Bounds on the width of the lowest band of a planar rotor in the potential 4 cos φ − 8 cos 6φ

A planar rotor has H = (n − g)² + V in units of its rotational constant, with V = 4 cos φ − 8 cos 6φ and n = −i d/dφ on functions of period 2π. A flux of g quanta threads its ring. Bound the width of the lowest band, Δ, which is the ground energy at g = ½ minus that at g = 0.

Bounds, including derived ones, are rounded outwards (lower ones down, upper ones up). The relative width of Δ's interval comes from the printed numbers.

Gauging g away makes ψ periodic at g = 0 and antiperiodic at g = ½. Let E₀ be the lowest periodic level, and E₊ and E₋ the lowest even and odd antiperiodic ones, so that Δ = min(E₊, E₋) − E₀. In z = cos φ, V = −256z⁶ + 384z⁴ − 144z² + 4z + 8. Each of these states has the sign of a known function G, so μₜ = ∫zᵗ Gψ dφ are moments of a positive measure (Handy and Bessis). Write (H − E)Gh = GR, with primes for d/dz. Then ∫GRψ = 0 for h = zᵗ is their recursion, and their Hankel minors are nonnegative.
For E₀, with G = 1 and μ₀ = 1:
  R = (z² − 1)h″ + zh′ + (−256z⁶ + 384z⁴ − 144z² + 4z + 8 − E)h
  −256μₜ₊₆ + 384μₜ₊₄ − 144μₜ₊₂ + 4μₜ₊₁ + [(t² + 8) − E]μₜ − t(t − 1)μₜ₋₂ = 0
  μ₆ = (8 − E + 4μ₁ − 144μ₂ + 384μ₄)/256
  μ₇ = (9μ₁ − Eμ₁ + 4μ₂ − 144μ₃ + 384μ₅)/256
  μ₈ = (20 − 3E + 12μ₁ − 408μ₂ − 2Eμ₂ + 8μ₃ + 864μ₄)/512
  μ₄μ₆ − μ₅² = (8μ₄ − Eμ₄ + 4μ₁μ₄ − 144μ₂μ₄ + 384μ₄² − 256μ₅²)/256 ≥ 0
For E₊, with G = cos(φ/2) and μ₀ = 1:
  R = (z² − 1)h″ + (2z − 1)h′ + (−256z⁶ + 384z⁴ − 144z² + 4z + 8.25 − E)h
  −256μₜ₊₆ + 384μₜ₊₄ − 144μₜ₊₂ + 4μₜ₊₁ + [0.25(4t² + 4t + 33) − E]μₜ − tμₜ₋₁ − t(t − 1)μₜ₋₂ = 0
  μ₆ = (33 − 4E + 16μ₁ − 576μ₂ + 1536μ₄)/1024
  μ₇ = (−4 + 41μ₁ − 4Eμ₁ + 16μ₂ − 576μ₃ + 1536μ₅)/1024
  μ₈ = (83 − 12E + 32μ₁ − 1614μ₂ − 8Eμ₂ + 32μ₃ + 3456μ₄)/2048
  μ₄μ₆ − μ₅² = (33μ₄ − 4Eμ₄ + 16μ₁μ₄ − 576μ₂μ₄ + 1536μ₄² − 1024μ₅²)/1024 ≥ 0
For E₋, with G = sin(φ/2) and μ₀ = 1:
  R = (z² − 1)h″ + (2z + 1)h′ + (−256z⁶ + 384z⁴ − 144z² + 4z + 8.25 − E)h
  −256μₜ₊₆ + 384μₜ₊₄ − 144μₜ₊₂ + 4μₜ₊₁ + [0.25(4t² + 4t + 33) − E]μₜ + tμₜ₋₁ − t(t − 1)μₜ₋₂ = 0
  μ₆ = (33 − 4E + 16μ₁ − 576μ₂ + 1536μ₄)/1024
  μ₇ = (4 + 41μ₁ − 4Eμ₁ + 16μ₂ − 576μ₃ + 1536μ₅)/1024
  μ₈ = (83 − 12E + 64μ₁ − 1614μ₂ − 8Eμ₂ + 32μ₃ + 3456μ₄)/2048
  μ₄μ₆ − μ₅² = (33μ₄ − 4Eμ₄ + 16μ₁μ₄ − 576μ₂μ₄ + 1536μ₄² − 1024μ₅²)/1024 ≥ 0

An h with R > 0 contradicts this, and so excludes E. For G = 1 and E = −2,
  h = −z⁸ + 30z⁷ − 40z⁵ + 12z³ + 5.5z + 0.3
  h′ = −8z⁷ + 210z⁶ − 200z⁴ + 36z² + 5.5
  h″ = −56z⁶ + 1260z⁵ − 800z³ + 72z
  R = 256z¹⁴ − 7680z¹³ − 384z¹² + 21760z¹¹ + 144z¹⁰ − 22756z⁹ + 46z⁸ + 10730z⁷ − 180.8z⁶ − 2276z⁵ + 163.2z⁴ + 236z³ − 21.2z² − 10.3z + 3
R is positive for −1 < z < 1, with minimum 0.61 at z ≈ −0.657. Here h changes sign at z ≈ −0.0542. Kept only where h < 0, so that hR < 0, the test function is a trial state of energy below E, so E₀ < −2.
For G = sin(φ/2) and E = −6,
  h = z⁶ − 10z⁵ − 6z⁴ + 15z³ + 12z² + 3z + 2.38
  h′ = 6z⁵ − 50z⁴ − 24z³ + 45z² + 24z + 3
  h″ = 30z⁴ − 200z³ − 72z² + 90z + 24
  R = −256z¹² + 2560z¹¹ + 1920z¹⁰ − 7680z⁹ − 5520z⁸ + 6436z⁷ + 4878.97z⁶ − 1468.5z⁵ − 1039.58z⁴ + 185.75z³ + 29.28z² − 7.73z + 12.915
R is positive for −1 < z < 1. As h > 0 too, the local energy E + R/h exceeds E, and E₋ > −6 (Barta).
The table has the best bounds found as more moments are used, each with an exactly checked h. Diagonalization guides the search for E.

moments up to | E₀ | E₊ | E₋ | Δ | seconds
z⁶ | [−12.1, 11.5] | [−11.9, 11.8] | [−11.8, 11.8] | ≤ 23.9 | 0.1
z⁸ | [−10.8, 5.6] | [−8.4, 7.9] | [−10.7, 5.4] | ≤ 16.2 | 0.1
z¹⁰ | [−10.4, 5.4] | [−7.7, 7.3] | [−7.7, 5.3] | ≤ 15.7 | 0.1
z¹² | [−5.3, 2.8] | [−3.2, 3.0] | [−5.1, 1.1] | ≤ 6.4 | 0.2
z¹⁶ | [−4.4, −2.8] | [−1.59, −0.66] | [−4.2, −2.9] | ≤ 1.5 | 0.2
z²⁰ | [−3.645, −3.575] | [−1.141, −1.073] | [−3.641, −3.577] | ≤ 0.068 | 0.3
z²⁴ | [−3.6134, −3.6061] | [−1.115, −1.1050] | [−3.6114, −3.6077] | ≤ 0.0057 | 0.5
z²⁸ | [−3.61005, −3.60953] | [−1.10982, −1.10956] | [−3.60976, −3.60940] | ≤ 0.00065 | 0.7
z³² | [−3.6097919, −3.6097837] | [−1.1096902, −1.1096834] | [−3.6095856, −3.6095789] | [0.0001981, 0.0002130] | 1
z⁴⁰ | [−3.609787851, −3.609787834] | [−1.109686974, −1.109686966] | [−3.609582300, −3.609582289] | [0.000205534, 0.000205562] | 2

The last interval for Δ has a width of 1.4×10⁻⁴ times its midpoint. At g = ½ the ground state is odd about φ = 0 in this gauge, and the first excitation energy lies in [2.499895315, 2.499895334].

The same method gives Δ as the moment of inertia is scaled, with V and the unit of energy kept. The factors 2 and 3 were not tried, as diagonalization gives too small a Δ there.

factor | Δ
0.5 | [0.00968009, 0.00968085]
1 | [0.000205534, 0.000205562]